Anticommuting sets for the Majorana–Hubbard model on an infinite stub chain

The γᵢ are Hermitian, with γᵢγⱼ + γⱼγᵢ = 2δᵢⱼ, and both fermion parities are allowed. A string is a Hermitian product such as iγ₁γ₂, and squares to 1. H is the sum of h over all shifts of the site numbers by multiples of 3. Enclose the ground-state energy per cell, e₀, for
  (a) h = 2iγ₁γ₂ + 2iγ₁γ₃ + 3iγ₃γ₄ + 3γ₁γ₃γ₄γ₅ + γ₃γ₄γ₆γ₇
  (b) h = iγ₁γ₂ + iγ₁γ₃ + iγ₃γ₄ + 3γ₁γ₂γ₃γ₄ + 3γ₁γ₃γ₄γ₆ + 3γ₃γ₄γ₆γ₇
  (c) h = 2iγ₁γ₂ + iγ₁γ₃ + 2iγ₃γ₄ + 2γ₁γ₃γ₄γ₅ + 2γ₁γ₃γ₄γ₆ + 3γ₃γ₄γ₆γ₇

Bounds are rounded outwards (lower ones down, upper ones up). Percentages come from the rounded numbers as printed.

(a) Giving each term its own lowest eigenvalue, e₀ ≥ −11. After averaging the state over shifts, a string and its shifts have the same mean. These terms anticommute:
  iγ₁γ₂ with iγ₁γ₃, γ₁γ₃γ₄γ₅
  iγ₁γ₃ with iγ₃γ₄, γ₃γ₄γ₆γ₇
  iγ₃γ₄ with iγ₄γ₅, iγ₄γ₆, γ₄γ₆γ₇γ₈
  γ₁γ₃γ₄γ₅ with iγ₄γ₆, γ₄γ₆γ₇γ₈
  γ₃γ₄γ₆γ₇ with iγ₄γ₅, γ₄γ₆γ₇γ₈, iγ₇γ₈, iγ₇γ₉, γ₇γ₉γ₁₀γ₁₁
A sum Σ aP of mutually anticommuting strings squares to Σ a², so it is at least −√(Σ a²). Splitting the terms into such groups,
  2iγ₁γ₃ + γ₃γ₄γ₆γ₇ ≥ −√(4 + 1) = −√5
  3iγ₃γ₄ + 2iγ₄γ₅ + 3γ₄γ₆γ₇γ₈ ≥ −√(9 + 4 + 9) = −√22
and e₀ ≥ −√5 − √22 ≥ −6.9265.

Putting a = ⟨P⟩ gives Σ⟨P⟩² ≤ 1 on any such set. These inequalities can be added with weights, even where the sets overlap. The weighted sets
  5 × {iγ₃γ₄, iγ₄γ₅, iγ₄γ₆}
  2 × {iγ₃γ₄, iγ₄γ₅, γ₄γ₆γ₇γ₈}
  3 × {γ₃γ₄γ₆γ₇, γ₄γ₆γ₇γ₈, γ₇γ₉γ₁₀γ₁₁}
add up to 7⟨iγ₁γ₂⟩² + 5⟨iγ₁γ₃⟩² + 7⟨iγ₃γ₄⟩² + 8⟨γ₁γ₃γ₄γ₅⟩² + 3⟨γ₃γ₄γ₆γ₇⟩² ≤ 10. By Cauchy–Schwarz, with each squared coupling divided by its coefficient in that sum,
  ⟨h⟩² ≤ 10·(4/7 + 4/5 + 9/7 + 9/8 + 1/3) = 3457/84,
so e₀ ≥ −6.4152.

For an upper bound, start from the uniform mixture with iγ₁γ₂ = −1, repeated every three sites. With c = cos θ and s = sin θ, U = exp(iθG/2) has U†PU = cP + i·sPG if P anticommutes with G. Apply U, with all its repeats, in turn for
  G = iγ₂γ₃, c₁ = 21/29, s₁ = 20/29
  G = iγ₃γ₅, c₂ = 21/29, s₂ = 20/29
Only products of the fixed strings have nonzero means in the starting state, so ⟨iγ₁γ₂⟩ = −c₁c₂ = −441/841, ⟨iγ₁γ₃⟩ = −s₁c₂ = −420/841, ⟨iγ₃γ₄⟩ = −c₁s₂ = −420/841, ⟨γ₁γ₃γ₄γ₅⟩ = −c₁s₁ = −420/841, ⟨γ₃γ₄γ₆γ₇⟩ = −c₁²s₂² = −176400/707281. This gives ⟨h⟩ = 2·(−441/841) + 2·(−420/841) + 3·(−420/841) + 3·(−420/841) − 176400/707281 ≤ −5.2934.

Hence −6.4152 ≤ e₀ ≤ −5.2934, a gap of 21% of the trial energy's depth below the spectrum's mean (at 0). A ring of 18 sites gives −5.714 (uncertified).

(b) Term by term, e₀ ≥ −12. These terms anticommute:
  iγ₁γ₂ with iγ₁γ₃, γ₁γ₃γ₄γ₆
  iγ₁γ₃ with iγ₃γ₄, γ₃γ₄γ₆γ₇
  iγ₃γ₄ with iγ₄γ₅, iγ₄γ₆, γ₄γ₅γ₆γ₇, γ₄γ₆γ₇γ₉
  γ₁γ₂γ₃γ₄ with γ₁γ₃γ₄γ₆, iγ₄γ₅, iγ₄γ₆, γ₄γ₅γ₆γ₇, γ₄γ₆γ₇γ₉
  γ₁γ₃γ₄γ₆ with γ₃γ₄γ₆γ₇, iγ₄γ₅, iγ₆γ₇, γ₆γ₇γ₉γ₁₀
  γ₃γ₄γ₆γ₇ with iγ₄γ₅, γ₄γ₅γ₆γ₇, γ₄γ₆γ₇γ₉, iγ₇γ₈, iγ₇γ₉, γ₇γ₈γ₉γ₁₀, γ₇γ₉γ₁₀γ₁₂
Grouping the terms,
  iγ₁γ₃ + iγ₃γ₄ ≥ −√(1 + 1) = −√2
  3γ₃γ₄γ₆γ₇ + 3γ₄γ₅γ₆γ₇ + iγ₇γ₈ + 3γ₄γ₆γ₇γ₉ ≥ −√(9 + 9 + 1 + 9) = −2√7
and e₀ ≥ −√2 − 2√7 ≥ −6.7058.

The weighted sets
  2 × {iγ₃γ₄, iγ₄γ₅, iγ₄γ₆}
  2 × {γ₃γ₄γ₆γ₇, γ₄γ₅γ₆γ₇, γ₄γ₆γ₇γ₉, iγ₇γ₈}
  5 × {γ₃γ₄γ₆γ₇, γ₄γ₅γ₆γ₇, γ₇γ₈γ₉γ₁₀, γ₇γ₉γ₁₀γ₁₂}
add up to 4⟨iγ₁γ₂⟩² + 2⟨iγ₁γ₃⟩² + 2⟨iγ₃γ₄⟩² + 12⟨γ₁γ₂γ₃γ₄⟩² + 7⟨γ₁γ₃γ₄γ₆⟩² + 7⟨γ₃γ₄γ₆γ₇⟩² ≤ 9. By Cauchy–Schwarz,
  ⟨h⟩² ≤ 9·(1/4 + 1/2 + 1/2 + 9/12 + 9/7 + 9/7) = 288/7,
so e₀ ≥ −12√14/7 ≥ −6.4143.

For an upper bound, start from the uniform mixture with iγ₃γ₄ = −1, repeated every three sites. Apply U, with all its repeats, for
  G = iγ₃γ₅, c₁ = 15/17, s₁ = −8/17
Then ⟨iγ₁γ₂⟩ = s₁ = −8/17, ⟨iγ₁γ₃⟩ = ⟨γ₁γ₃γ₄γ₆⟩ = 0, ⟨iγ₃γ₄⟩ = −c₁ = −15/17, ⟨γ₁γ₂γ₃γ₄⟩ = c₁s₁ = −120/289, ⟨γ₃γ₄γ₆γ₇⟩ = −c₁² = −225/289. This gives ⟨h⟩ = −8/17 − 15/17 + 3·(−120/289) + 3·(−225/289) = −1426/289 ≤ −4.9342.

Hence −6.4143 ≤ e₀ ≤ −4.9342, a gap of 30% of the trial energy's depth below the spectrum's mean (at 0). A ring of 18 sites gives −5.539.

(c) Term by term, e₀ ≥ −12. These terms anticommute:
  iγ₁γ₂ with iγ₁γ₃, γ₁γ₃γ₄γ₅, γ₁γ₃γ₄γ₆
  iγ₁γ₃ with iγ₃γ₄, γ₃γ₄γ₆γ₇
  iγ₃γ₄ with iγ₄γ₅, iγ₄γ₆, γ₄γ₆γ₇γ₈, γ₄γ₆γ₇γ₉
  γ₁γ₃γ₄γ₅ with γ₁γ₃γ₄γ₆, iγ₄γ₆, γ₄γ₆γ₇γ₈, γ₄γ₆γ₇γ₉
  γ₁γ₃γ₄γ₆ with γ₃γ₄γ₆γ₇, iγ₄γ₅, iγ₆γ₇, γ₆γ₇γ₉γ₁₀
  γ₃γ₄γ₆γ₇ with iγ₄γ₅, γ₄γ₆γ₇γ₈, γ₄γ₆γ₇γ₉, iγ₇γ₈, iγ₇γ₉, γ₇γ₉γ₁₀γ₁₁, γ₇γ₉γ₁₀γ₁₂
Grouping the terms,
  iγ₁γ₃ + 2iγ₃γ₄ ≥ −√(1 + 4) = −√5
  2iγ₄γ₅ + 3γ₃γ₄γ₆γ₇ + 2γ₄γ₆γ₇γ₈ + 2γ₄γ₆γ₇γ₉ ≥ −√(4 + 9 + 4 + 4) = −√21
and e₀ ≥ −√5 − √21 ≥ −6.8187.

The weighted sets
  4 × {iγ₃γ₄, iγ₄γ₅, iγ₄γ₆}
  2 × {iγ₃γ₄, iγ₄γ₅, γ₄γ₆γ₇γ₈, γ₄γ₆γ₇γ₉}
  7 × {γ₃γ₄γ₆γ₇, iγ₄γ₅, γ₄γ₆γ₇γ₈, γ₄γ₆γ₇γ₉}
  2 × {γ₃γ₄γ₆γ₇, γ₄γ₆γ₇γ₈, γ₇γ₉γ₁₀γ₁₁, γ₇γ₉γ₁₀γ₁₂}
add up to 13⟨iγ₁γ₂⟩² + 4⟨iγ₁γ₃⟩² + 6⟨iγ₃γ₄⟩² + 13⟨γ₁γ₃γ₄γ₅⟩² + 11⟨γ₁γ₃γ₄γ₆⟩² + 9⟨γ₃γ₄γ₆γ₇⟩² ≤ 15. By Cauchy–Schwarz,
  ⟨h⟩² ≤ 15·(4/13 + 1/4 + 4/6 + 4/13 + 4/11 + 9/9) = 24845/572,
so e₀ ≥ −6.5906.

For an upper bound, start from the uniform mixture with iγ₃γ₄ = −1, repeated every three sites. Apply U, with all its repeats, for
  G = iγ₃γ₅, c₁ = 24/25, s₁ = −7/25
Then ⟨iγ₁γ₂⟩ = s₁ = −7/25, ⟨iγ₁γ₃⟩ = ⟨γ₁γ₃γ₄γ₅⟩ = ⟨γ₁γ₃γ₄γ₆⟩ = 0, ⟨iγ₃γ₄⟩ = −c₁ = −24/25, ⟨γ₃γ₄γ₆γ₇⟩ = −c₁² = −576/625. This gives ⟨h⟩ = 2·(−7/25) + 2·(−24/25) + 3·(−576/625) = −5.2448.

Hence −6.5906 ≤ e₀ ≤ −5.2448, a gap of 26% of the trial energy's depth below the spectrum's mean (at 0). A ring of 18 sites gives −5.848.